Three proposed lower bounds for masses 3, 1 and ∞ and charges −1, −1 and 3

In the 3D continuum (ħ = 1), three particles with masses 3, 1 and ∞ and charges −1, −1 and 3 have
H = p₁²/6 + p₂²/2 + 1/r₁₂ − 3/r₁₃ − 3/r₂₃.
E is the bottom of the spectrum, with particle 3 fixed.
Test these claims.
(a) In exp(−9r₁₃ − 3r₂₃), H has a mean of −15.3281 and a variance of 5.660. Free particles have energy 0, so by Temple's inequality E ≥ −15.3281 − 5.660/15.3281.
(b) Particle 1 has at least −27/2, and screens particle 2's attraction from 3 to 2, so E ≥ −27/2 − 1·2²/2.
(c) In the bare ground state ⟨r₁₂⟩ = 205/384, so Cauchy–Schwarz bounds 1/r₁₂ by 1/(205/384) times its projector, and E ≥ −18 + 1/(205/384).

Final and intermediate bounds are rounded outwards (lower ones down, upper ones up) unless marked otherwise, with their coefficients rounded in the safe direction and a claim's variance up. Gaps come from the printed bounds.

1. A trial state. Any state's mean energy bounds E from above. Put r₁₂ = x + y, r₁₃ = x + z, r₂₃ = y + z, with volume r₁₂r₁₃r₂₃ dx dy dz. For the weight exp(−αx − βy − γz), let Π = αβγ. In units of 1/Π³, the overlap (the integral of 1) is 2(α + β + γ)(αβ + αγ + βγ) − 4Π, and the integral of 1/r₁₂ is 2α²β² + (α + β + γ)Π. By parts, ψ = e^(−F) has ⟨p²⟩ = ⟨∇²F⟩/2. Take ψ = exp(−2r₁₃ − r₂₃/2).
ψ² has (α, β, γ) = (4, 1, 5), Π = 20 and overlap 2·10·29 − 4·20 = 500. 1/r₁₂ gives 2·4² + 200 = 232, 1/r₁₃ gives 2·20² + 200 = 1000 and 1/r₂₃ gives 2·5² + 200 = 250.
Then p₁² gives 2·1000 = 2000 and p₂² gives (1/2)·250 = 125. The kinetic energy is (1/6)·2000 + (1/2)·125 = 2375/6 and the net attraction is −232 + 3·1000 + 3·250 = 3518.
Multiplying the exponents by λ gives ⟨H⟩ ≤ 0.791667λ² − 7.036λ. At λ ≈ 4.444, E ≤ −7.036²/(4·0.791667) ≤ −15.633.

2. A bound that holds. Without 1/r₁₂ the ground state is exp(−9r₁₃ − 3r₂₃), at −27/2 − 9/2 = −18, and the next level is 27/8 higher. The bare ground state has ⟨r₁₂⟩ = 3/18 + 3/6 − (3·9² + 7·9·3 + 3·3²)/(2·12³) = 205/384, so by Cauchy–Schwarz 1/r₁₂ is at least 1/(205/384) times its projector. That lifts this one state and leaves the next level where it is.
E ≥ −18 + min(1/(205/384), 27/8) = −3306/205 ≥ −16.127.

3. The claims.
(a) comes to about −15.697, which the bounds here don't decide. The argument fails. Temple needs the rest of the spectrum to lie above 0, but a continuum already starts at −27/2.
(b) comes to −15.5, and is false: the trial state lies at least 0.133 below it. By Newton's theorem 1/r₂₃ is the most that a spherical cloud can repel, so this is an upper bound.
(c) comes to −16.127 (rounded down), and is sound. States orthogonal to the bare one get no repulsion from the projector, and start 27/8 higher, which is at least 1/(205/384) ≈ 1.873.

Result: −16.127 ≤ E ≤ −15.633. Relative to the trial state's total binding, 15.633, the gaps are 3.2% (Bazley) and 3.2% (claim (c)).